Is there a complete gap above band 1 of a hexagonal lattice with plane group p31m?

An atom in the infinite continuum has H = −∇² + V with

V = 3 [sin(2x − y) − sin(x − 2y) − sin(x + y)] + 1.5 [sin(3x − 2y) + sin(3x − y) − sin(2x − 3y) − sin(2x + y) − sin(x − 3y) − sin(x + 2y)].

The coordinates are the phases bᵢ·r of the cell's reciprocal basis, so ∇² = ∂x² + ∂x∂y + ∂y², with energies in units of ħ²b₁²/2m. Reciprocal vectors G = (h, j) have integer entries, and |G|² = h² + hj + j². Bound Δ = min E₂(k) − max E₁(k), over the whole Brillouin zone of the primitive cell.

Bounds are rounded outwards (lower ones down, upper ones up), and squared distances are rounded up. Percentages and bounds on Δ come from the printed numbers, unless marked “before rounding” or “by slope”.

Term by term V ≥ −(3×3 + 1.5×6) = −18, and subdividing the cell proves V ≥ v = −12.1. Treated as separate oscillators (uncertified), the wells give no gap above band 1, to the digits shown.

well at (in units of π) | per primitive cell | V | curvatures κ | quanta √(2κ) | lowest level
(0, 1/2) | 3 | −12.0 | 27.0, 33.0 | 7.35, 8.12 | −4.3
(0.38, 1.29) | 6 | −0.3 | 1.63, 5.90 | 1.81, 3.44 | 2.3

Symmetry and time reversal leave 1/12 of the zone, a triangle with corners Γ = (0, 0), M = (1/2, 0) and K = (1/3, 1/3), where |k|² ≤ 1/3. Plane waves up to a cutoff give upper bounds. On the rest H(k) ≥ d(G) = (|G| − |k|max)² − 12.1. If every d exceeds −5, subtracting Σ V|G⟩⟨G|V/(d + 5) over them (Schur) gives a lower matrix, whose levels below −5 are lower bounds at every k. Where a coarse search puts the edges, the two matrices give:

G² up to | waves | least d | E₁ at K | E₂ at M
3 | 13 | (√4 − 0.577)² − 12.1 ≈ −10.1 | ≤ −3.0669, no lower bound | ≤ −1.8081, no lower bound
4 | 19 | (√7 − 0.577)² − 12.1 ≈ −7.8 | ≤ −3.3259, no lower bound | ≤ −3.2818, no lower bound
13 | 55 | (√16 − 0.577)² − 12.1 ≈ −0.4 | [−6.1081, −4.9577] | [−5.4194, −4.9492]
27 | 97 | (√28 − 0.577)² − 12.1 ≈ 10.1 | [−5.1656, −5.1230] | [−5.1495, −5.0936]
49 | 187 | (√52 − 0.577)² − 12.1 ≈ 31.9 | [−5.14584, −5.14538] | [−5.12423, −5.12381]
81 | 301 | (√84 − 0.577)² − 12.1 ≈ 61.7 | [−5.1457220, −5.1457201] | [−5.1241124, −5.1241105]

With 301 waves, the symmetry points and corners show that Δ ≤ −5.1241 + 5.1458 = 0.0217:

k | levels for V = 0 | E₁ | E₂
Γ | 0, 1 (×6) | [−5.1475, −5.1474] | [−5.1230, −5.1229]
M | 1/4 (×2) | [−5.1460, −5.1459] | [−5.1242, −5.1241]
K | 1/3 (×3) | [−5.1458, −5.1457] | [−5.1239, −5.1238]

In between, use that H(k) − |k|² is affine in k. Cut the domain into six cells and freeze the lowest state of each centre. Its energy is at least E₁ and convex in k, so the corners prove E₁ ≤ −5.1177, as the two worst cells each keep the better bound that the same test gave on a larger cell, from which they were cut:

corners | top Ritz value there | bound kept from a larger cell
Γ, (1/4, 0), (1/12, 1/12) | −5.1314, −5.1306, −5.1448 | –
(1/12, 1/12), (1/4, 0), (1/6, 1/6) | −5.1402, −5.1398, −5.1395 | –
(1/6, 1/6), (1/3, 1/12), K | −5.1301, −5.1368, −5.1153 | −5.1177 on (1/6, 1/6), M, K
(1/4, 0), (1/3, 1/12), (1/6, 1/6) | −5.1397, −5.1391, −5.1396 | –
(1/4, 0), M, (1/3, 1/12) | −5.1303, −5.1295, −5.1438 | –
(1/3, 1/12), M, K | −5.1367, −5.1297, −5.1155 | −5.1177 on (1/6, 1/6), M, K

For E₂, cut the domain afresh, and in each cell add to the lower matrix a large multiple of the projector on the centre's lowest state. That has rank one, so the least eigenvalue μ is still at most E₂. For any point c, μ − |k − c|² is concave in k, so its least value at the corners bounds the whole cell. With rounded entries this gives E₂ ≥ −5.1468:

corners | μ there | c | squared distance to c | least difference
Γ, (1/4, 0), (1/6, 1/6) | −5.1240, −5.1238, −5.1242 | (0.08, 0.08) | 0.0192, 0.0217, 0.0226 | −5.1468
(1/6, 1/6), (1/3, 1/12), (1/4, 1/4) | −5.1239, −5.1240, −5.1242 | (0.25, 0.17) | 0.0073, 0.0073, 0.0064 | −5.1313
(1/4, 0), M, (1/6, 1/6) | −5.1239, −5.1255, −5.1239 | (0.34, 0.08) | 0.0217, 0.0192, 0.0226 | −5.1465
(1/4, 1/4), (1/3, 1/12), K | −5.1240, −5.1243, −5.1246 | (0.33, 0.21) | 0.0048, 0.0157, 0.0157 | −5.1403
(1/3, 1/12), (5/12, 1/6), K | −5.1245, −5.1242, −5.1246 | (0.33, 0.21) | 0.0157, 0.0057, 0.0157 | −5.1403
(1/3, 1/12), M, (5/12, 1/6) | −5.1243, −5.1243, −5.1242 | (0.42, 0.08) | 0.0073, 0.0064, 0.0073 | −5.1316

Conversely, E₁ ≥ −5.1457220 at K and E₂ ≤ −5.1241105 at M, so Δ ≤ 0.0216115. The slack is the distance to that, as a share of its size. Now bisect the worst cell repeatedly, each half keeping its parent's bound if that is better. Here the corner values and distances aren't rounded. For comparison, the last column uses only that √(E + 12.1) has slope at most 1 in k, with at least as many cells.

cells | max E₁ ≤ | min E₂ ≥ | Δ ≥ | slack | time | Δ ≥, by slope
1 + 1 | −5.0273 | −5.2103 | −0.1830 | 947% | 0.4 s | −3.6401
6 + 6 | −5.1177 | −5.1456 | −0.0279 | 229% | 2.5 s | −1.7375
24 + 24 | −5.1391 | −5.1292 | 0.0099 | 54% | 9.5 s | −0.8574
100 + 100 | −5.1445 | −5.1251 | 0.0194 | 10% | 39 s | −0.4178
400 + 400 | −5.14562 | −5.12423 | 0.02139 | 1.0% | 160 s | −0.1979
1600 + 1600 | −5.1457200 | −5.1241126 | 0.0216074 | 0.019% | 610 s | −0.0879

So 0.0216074 ≤ Δ ≤ 0.0216115, and the gap is complete. Before rounding, the cutoff's uncertainty in the two levels behind the upper bound makes up 92% of this interval. Discarding the cells whose bounds rule them out puts the maximum within 0.14 of K, up to symmetry.

The same proof at other depths gives:

V scaled by | max E₁ | min E₂ | Δ
0.25 | [−0.2082, −0.2081] | [−0.1469, −0.1468] | [0.0612, 0.0614]
0.5 | [−1.5112, −1.5111] | [−1.4317, −1.4316] | [0.0794, 0.0796]
0.75 | [−3.2168, −3.2167] | [−3.1738, −3.1736] | [0.0429, 0.0432]
1 | [−5.1457220, −5.1457200] | [−5.1241126, −5.1241105] | [0.0216074, 0.0216115]